Ground-state phase diagram of the Ising model on the Lieb lattice

The infinite Lieb lattice consists of the integer points (x, y) with no odd coordinate (type A) or one (type B), with metric R² = x² + y². Each site has a spin σ = ±1, and H = Σ J σᵢσⱼ + Σ Y σᵢσⱼσₖσₗ, counting each pair once, with couplings labelled by symmetry class. Y acts on every image of the 4-site cluster (0,0), (1,0), (2,0), (0,1) (8/3 per site).

class | R² | example | pairs per site
1 | 1 | (0,0) to (1,0), A–B | 4/3
2 | 2 | (1,0) to (0,1), B–B | 4/3
3 | 4 | (0,0) to (2,0), A–A | 2/3

Bound the ground-state energy per site, E₀, for all real J₁, J₂, J₃ and Y.

With spatial averages C = ⟨σᵢσⱼ⟩ and U = ⟨σᵢσⱼσₖσₗ⟩, the energy per site is E = (4/3)J₁C₁ + (4/3)J₂C₂ + (2/3)J₃C₃ + (8/3)YU. An inequality that holds in every state of a small cluster can be averaged over all the cluster's symmetry images. That makes it a linear constraint on these moments in any configuration, periodic or not. Below, a, b, c, … are the values on a cluster's sites, in order, and brackets give the classes of their pairs.

On the straight row a (0,0), b (1,0), c (2,0) [ab, bc in class 1; ac in 3], ⟨(a−b+c)²⟩ = 3 − 4C₁ + 2C₃ ≥ 1, as the sum is odd, so L₁ = 1 − 2C₁ + C₃ ≥ 0.
On the right triangle a (0,0), b (1,0), c (0,1) [ab, ac in 1; bc in 2], (b+c−a)² ≥ 1 gives L₂ = 1 − 2C₁ + C₂ ≥ 0.
On the sites of L₁, (a+b+c)² ≥ 1 gives L₃ = 1 + 2C₁ + C₃ ≥ 0.
On the sites of L₂, (a+b+c)² ≥ 1 gives L₄ = 1 + 2C₁ + C₂ ≥ 0.
On a (0,0), b (1,0), c (2,0), d (0,1), add these lines, whose means follow the arrows:
  −(ad + bc) → −2C₁
  abcd → U
Over 2⁴ states the least sum is −1, so L₅ = 1 − 2C₁ + U ≥ 0.
On the sites of L₅, add:
  −bd → −C₂
  −ac → −C₃
  abcd → U
Over 2⁴ states the least sum is −1, so L₆ = 1 − C₂ − C₃ + U ≥ 0.
On the sites of L₅, add:
  −bd → −C₂
  ac → C₃
  −abcd → −U
Over 2⁴ states the least sum is −1, so L₇ = 1 − C₂ + C₃ − U ≥ 0.
On the sites of L₅, add:
  bd → C₂
  −ac → −C₃
  −abcd → −U
Over 2⁴ states the least sum is −1, so L₈ = 1 + C₂ − C₃ − U ≥ 0.
On the sites of L₅, add:
  ad + bc → 2C₁
  abcd → U
Over 2⁴ states the least sum is −1, so L₉ = 1 + 2C₁ + U ≥ 0.
On a (0,0), b (1,0), c (2,0), d (0,1), e (2,1), f (0,2), g (1,2), k (2,2), add:
  −2(ab + ad + bc + ce + df + ek + fg + gk) → −16C₁
  2(bd + be + dg + eg) → 8C₂
  2(ac + af + ck + fk) → 8C₃
  abcd + abce + abdf + adfg + bcek + cegk + dfgk + efgk → 8U
Over 2⁸ states the least sum is −8, so L₁₀ = 1 − 2C₁ + C₂ + C₃ + U ≥ 0.
On the sites of L₁₀, add:
  2(ab + ad + bc + ce + df + ek + fg + gk) → 16C₁
  2(bd + be + dg + eg) → 8C₂
  2(ac + af + ck + fk) → 8C₃
  abcd + abce + abdf + adfg + bcek + cegk + dfgk + efgk → 8U
Over 2⁸ states the least sum is −8, so L₁₁ = 1 + 2C₁ + C₂ + C₃ + U ≥ 0.

These enclose a polytope with 7 vertices. As E is linear, its least value at a vertex bounds E₀ from below.

vertex | k with Lₖ = 0 | C₁ | C₂ | C₃ | U | E
I | 1, 2, 5, 6, 7, 8 | 1 | 1 | 1 | 1 | (4J₁ + 4J₂ + 2J₃ + 8Y)/3
II | 2, 4, 5, 6, 8, 9, 10, 11 | 0 | −1 | 1 | −1 | (2J₃ − 4J₂ − 8Y)/3
III | 3, 4, 6, 7, 8, 9 | −1 | 1 | 1 | 1 | (4J₂ + 2J₃ + 8Y − 4J₁)/3
IV | 1, 3, 5, 6, 7, 9, 10, 11 | 0 | 1 | −1 | −1 | (4J₂ − 2J₃ − 8Y)/3
V | 1, 2, 3, 4, 7, 8, 10, 11 | 0 | −1 | −1 | 1 | (8Y − 4J₂ − 2J₃)/3
VI | 3, 4, 9, 11 | −1/2 | 0 | 0 | 0 | −2J₁/3
VII | 1, 2, 5, 10 | 1/2 | 0 | 0 | 0 | 2J₁/3

Periodic structures realize these:
I: σ = +1 everywhere.
II: σ = −1 only where x ≡ 1 mod 2 (3-site cell).
III: σ = +1 on type A and σ = −1 on type B.
IV: σ = +1 only where x + y ≡ 0 mod 4 (6-site √2×√2 cell).
V: σ = −1 only at (0,0), (0,1), (0,3), with periods (2,2), (2,−2) (6-site √2×√2 cell).
VI: σ = −1 only where 2x + y ≡ 0 mod 4 (6-site cell).
VII: σ = −1 only where y ≡ 0, 1, 3, 4, 8, 11 mod 12 (18-site cell).

As all 7 are realized, the bound is always exact. A realized vertex is a ground state wherever no adjacent vertex (in brackets) is lower, for example:
V: J₁ + 2J₂ + J₃ ≥ 0 (I), J₃ ≥ 4Y (II), 2J₂ + J₃ ≥ J₁ (III), J₂ ≥ 2Y (IV), 2J₂ + J₃ ≥ J₁ + 4Y (VI), J₁ + 2J₂ + J₃ ≥ 4Y (VII).
VI: J₁ + J₃ ≥ 2J₂ + 4Y (II), 2J₂ + J₃ + 4Y ≥ J₁ (III), J₁ + 2J₂ ≥ J₃ + 4Y (IV), J₁ + 4Y ≥ 2J₂ + J₃ (V).
VII: J₁ + 2J₂ + J₃ + 4Y ≥ 0 (I), J₃ ≥ J₁ + 2J₂ + 4Y (II), 2J₂ ≥ J₁ + J₃ + 4Y (IV), 4Y ≥ J₁ + 2J₂ + J₃ (V).

The last table starts from the box in which each moment has its own range, and admits the Lₖ by cluster size. It counts the region's vertices and those that a structure realizes. The searches whose results were kept took 0.8 s.

inequalities | vertices | realized | relative volume
none | 16 | 2 | 9.60
up to 3 sites | 10 | 5 | 3.20
up to 4 sites | 6 | 5 | 1.20
up to 8 sites | 7 | 7 | 1.00